Four particles on a line with contact forces, of masses 1, 1, 3 and 3

In the 1D continuum (ħ = 1), four particles with masses 1, 1, 3 and 3 have
H = p₁²/2 + p₂²/2 + p₃²/6 + p₄²/6 − 4δ(x₁₂) − 6δ(x₁₄) − 4δ(x₂₃) − 2δ(x₂₄) − 3δ(x₃₄).
E is the bottom of the spectrum at zero total momentum, with no exchange symmetry imposed. Here xᵢⱼ = xᵢ − xⱼ.

Final and intermediate bounds are rounded outwards (lower ones down, upper ones up). Percentage gaps come from the printed bounds.

1. Pairs. If the momentum k is conjugate to a separation x, the lowest level of ak² − gδ(x) is −g²/(4a). A sum of such terms is at least the sum of their minima, and repulsions can be dropped. If each particle splits its kinetic energy equally among its attractive pairs, they get a = 5/12, 11/36, 1/4, 2/9, 5/36, and E ≥ −(16/(5/12) + 36/(11/36) + 16/(1/4) + 4/(2/9) + 9/(5/36))/4 = −8333/110 ≥ −75.76.

2. Local energy. The kinks of ψ = exp(−(1/2)(4|x₁₂| + 9|x₁₄| + 6|x₂₃| + 3|x₂₄| + 9|x₃₄|)) cancel every δ. With the particles in a given order, ψ decays along each gap at a rate that sums the coefficients across it. Let Q = Σ (change of rate at a particle)²/(its mass). With rates in units of 1/2, Hψ/ψ = −(1/8)Q. Up to symmetry the orders are
1234: rates 13, 18, 21; Q = 13² + 5² + 3²/3 + 21²/3 = 344
1243: rates 13, 18, 15; Q = 13² + 5² + 3²/3 + 15²/3 = 272
1324: rates 13, 28, 21; Q = 13² + 15²/3 + 7² + 21²/3 = 440
1342: rates 13, 28, 13; Q = 13² + 15²/3 + 15²/3 + 13² = 488
1423: rates 13, 16, 15; Q = 13² + 3²/3 + 1² + 15²/3 = 248
1432: rates 13, 16, 13; Q = 13² + 3²/3 + 3²/3 + 13² = 344
2134: rates 13, 18, 21; Q = 13² + 5² + 3²/3 + 21²/3 = 344
2143: rates 13, 18, 15; Q = 13² + 5² + 3²/3 + 15²/3 = 272
2314: rates 13, 16, 21; Q = 13² + 3²/3 + 5² + 21²/3 = 344
2413: rates 13, 28, 15; Q = 13² + 15²/3 + 13² + 15²/3 = 488
3124: rates 15, 28, 21; Q = 15²/3 + 13² + 7² + 21²/3 = 440
3214: rates 15, 16, 21; Q = 15²/3 + 1² + 5² + 21²/3 = 248
By Barta's inequality a worst order, 1342, gives E ≥ −(1/8)·488 = −61.

3. The same ψ as a trial state. An order's weight is its relative multiplicity (1 unless marked) over the product of its rates:
Σ weights = 1/4914 + 1/3510 + 1/7644 + 1/4732 + 1/3120 + 1/2704 + 1/4914 + 1/3510 + 1/4368 + 1/5460 + 1/8820 + 1/5040 = 97/35490 ≤ 0.0027332,
Σ weights·Q = 344/4914 + 272/3510 + 440/7644 + 488/4732 + 248/3120 + 344/2704 + 344/4914 + 272/3510 + 344/4368 + 488/5460 + 440/8820 + 248/5040 ≥ 0.92961,
so E ≤ −(1/8)·0.92961/0.0027332 ≤ −42.51.

Result: −61 ≤ E ≤ −42.51. Relative to the trial state's total binding, 42.51, the gaps are 78.2% (equal shares) and 43.5% (local energy). Orders equivalent to 1342 hold 7.7% of ψ², and those equivalent to 1432, with the largest weight, hold 13.5%.

The same argument bounds each pair of fragments. Their largest Q add up to one of these values, each shown for one split:
234 and 1: 9² + 6²/3 + 15²/3 = 168
134 and 2: 9² + 9²/3 + 18²/3 = 216
124 and 3: 13² + 6²/3 + 7² = 230
123 and 4: 4² + 6²/3 + 10² = 128
34 and 12: 9²/3 + 9²/3 + 4² + 4² = 86
24 and 13: 3² + 3²/3 = 12
23 and 14: 6² + 6²/3 + 9² + 9²/3 = 156
So the break-up threshold is at least −(1/8)·230 = −28.75, and the cluster is bound by at least 13.76.

Second case. Four particles with masses 3, 3, 1 and 1 have
H = p₁²/6 + p₂²/6 + p₃²/2 + p₄²/2 − 6δ(x₁₂) − 4δ(x₁₃) − 6δ(x₁₄) − 6δ(x₂₄) − 3δ(x₃₄).

1. Pairs. If each particle splits its kinetic energy equally among its attractive pairs, they get a = 5/36, 11/36, 2/9, 1/4, 5/12, and E ≥ −(36/(5/36) + 16/(11/36) + 36/(2/9) + 36/(1/4) + 9/(5/12))/4 = −17577/110 ≥ −159.8.

2. Local energy. The kinks of ψ = exp(−(3/2)(6|x₁₂| + 2|x₁₃| + 3|x₁₄| + 3|x₂₄| + |x₃₄|)) cancel every δ. With rates in units of 3/2, Hψ/ψ = −(9/8)Q. Up to symmetry the orders are
1234: rates 11, 8, 7; Q = 11²/3 + 3²/3 + 1² + 7² = 280/3
1243: rates 11, 8, 3; Q = 11²/3 + 3²/3 + 5² + 3² = 232/3
1324: rates 11, 10, 7; Q = 11²/3 + 1² + 3²/3 + 7² = 280/3
1342: rates 11, 10, 9; Q = 11²/3 + 1² + 1² + 9²/3 = 208/3
1423: rates 11, 12, 3; Q = 11²/3 + 1² + 9²/3 + 3² = 232/3
1432: rates 11, 12, 9; Q = 11²/3 + 1² + 3² + 9²/3 = 232/3
2134: rates 9, 8, 7; Q = 9²/3 + 1²/3 + 1² + 7² = 232/3
2143: rates 9, 8, 3; Q = 9²/3 + 1²/3 + 5² + 3² = 184/3
2314: rates 9, 12, 7; Q = 9²/3 + 3² + 5²/3 + 7² = 280/3
2413: rates 9, 10, 3; Q = 9²/3 + 1² + 7²/3 + 3² = 160/3
3124: rates 3, 10, 7; Q = 3² + 7²/3 + 3²/3 + 7² = 232/3
3214: rates 3, 12, 7; Q = 3² + 9²/3 + 5²/3 + 7² = 280/3
By Barta's inequality a worst order, 1234, gives E ≥ −(9/8)·(280/3) = −105.

3. The same ψ as a trial state.
Σ weights = 1/616 + 1/264 + 1/770 + 1/990 + 1/396 + 1/1188 + 1/504 + 1/216 + 1/756 + 1/270 + 1/210 + 1/252 = 109/3465 ≤ 0.031458,
Σ weights·Q = (280/3)/616 + (232/3)/264 + (280/3)/770 + (208/3)/990 + (232/3)/396 + (232/3)/1188 + (232/3)/504 + (184/3)/216 + (280/3)/756 + (160/3)/270 + (232/3)/210 + (280/3)/252 = 2764/1155 ≥ 2.3930,
so E ≤ −(9/8)·2.3930/0.031458 ≤ −85.5.

Result: −105 ≤ E ≤ −85.5. Relative to the trial state's total binding, 85.5, the gaps are 86.9% (equal shares) and 22.8% (local energy). Orders equivalent to 1234 hold 5.2% of ψ², and those equivalent to 3124, with the largest weight, hold 15.1%.

The same argument bounds each pair of fragments. Their largest Q add up to one of these values, each shown for one split:
234 and 1: 3²/3 + 1² + 4² = 20
134 and 2: 5²/3 + 1² + 4² = 76/3
124 and 3: 9²/3 + 3²/3 + 6² = 66
123 and 4: 8²/3 + 6²/3 + 2² = 112/3
34 and 12: 1² + 1² + 6²/3 + 6²/3 = 26
24 and 13: 3²/3 + 3² + 2²/3 + 2² = 52/3
23 and 14: 3²/3 + 3² = 12
So the break-up threshold is at least −(9/8)·66 ≥ −74.3, and the cluster is bound by at least 11.2.

Third case. Four particles with masses 3, 3, 1 and 1 have
H = p₁²/6 + p₂²/6 + p₃²/2 + p₄²/2 − 6δ(x₁₂) − δ(x₁₃) − 3δ(x₁₄) − δ(x₂₃) − 4δ(x₂₄) − 3δ(x₃₄).

1. Pairs. If each particle splits its kinetic energy equally among its pairs, they get a = 1/9, 2/9, 2/9, 2/9, 2/9, 1/3, and E ≥ −(36/(1/9) + 2/(2/9) + 9/(2/9) + 16/(2/9) + 9/(1/3))/4 = −945/8 ≥ −118.13.

2. Local energy. The kinks of ψ = exp(−(3/4)(12|x₁₂| + |x₁₃| + 3|x₁₄| + |x₂₃| + 4|x₂₄| + 2|x₃₄|)) cancel every δ. With rates in units of 3/4, Hψ/ψ = −(9/32)Q. Up to symmetry the orders are
1234: rates 16, 9, 9; Q = 16²/3 + 7²/3 + 9² = 548/3
1243: rates 16, 9, 4; Q = 16²/3 + 7²/3 + 5² + 4² = 428/3
1324: rates 16, 18, 9; Q = 16²/3 + 2² + 9²/3 + 9² = 592/3
1342: rates 16, 18, 17; Q = 16²/3 + 2² + 1² + 17²/3 = 560/3
1423: rates 16, 19, 4; Q = 16²/3 + 3² + 15²/3 + 4² = 556/3
1432: rates 16, 19, 17; Q = 16²/3 + 3² + 2² + 17²/3 = 584/3
2134: rates 17, 9, 9; Q = 17²/3 + 8²/3 + 9² = 596/3
2143: rates 17, 9, 4; Q = 17²/3 + 8²/3 + 5² + 4² = 476/3
2314: rates 17, 19, 9; Q = 17²/3 + 2² + 10²/3 + 9² = 644/3
2413: rates 17, 18, 4; Q = 17²/3 + 1² + 14²/3 + 4² = 536/3
3124: rates 4, 18, 9; Q = 4² + 14²/3 + 9²/3 + 9² = 568/3
3214: rates 4, 19, 9; Q = 4² + 15²/3 + 10²/3 + 9² = 616/3
By Barta's inequality the worst order, 2314, gives E ≥ −(9/32)·(644/3) = −483/8 ≥ −60.38.

3. The same ψ as a trial state.
Σ weights = 1/1296 + 1/576 + 1/2592 + 1/4896 + 1/1216 + 1/5168 + 1/1377 + 1/612 + 1/2907 + 1/1224 + 1/648 + 1/684 = 131/12312 ≤ 0.010641,
Σ weights·Q = (548/3)/1296 + (428/3)/576 + (592/3)/2592 + (560/3)/4896 + (556/3)/1216 + (584/3)/5168 + (596/3)/1377 + (476/3)/612 + (644/3)/2907 + (536/3)/1224 + (568/3)/648 + (616/3)/684 ≥ 1.9086,
so E ≤ −(9/32)·1.9086/0.010641 ≤ −50.44.

Result: −60.38 ≤ E ≤ −50.44. Relative to the trial state's total binding, 50.44, the gaps are 134% (equal shares) and 19.7% (local energy). Orders equivalent to 2314 hold 3.2% of ψ², and those equivalent to 1243, with the largest weight, hold 16.3%.

The same argument bounds each pair of fragments. Their largest Q add up to one of these values, each shown for one split:
234 and 1: 3² + 3²/3 + 6² = 48
134 and 2: 3² + 2²/3 + 5² = 106/3
124 and 3: 15²/3 + 1² + 16²/3 = 484/3
123 and 4: 13²/3 + 13²/3 = 338/3
34 and 12: 2² + 2² + 12²/3 + 12²/3 = 104
24 and 13: 4²/3 + 4² + 1²/3 + 1² = 68/3
23 and 14: 1²/3 + 1² + 3²/3 + 3² = 40/3
So the break-up threshold is at least −(9/32)·(484/3) ≥ −45.38, and the cluster is bound by at least 5.06.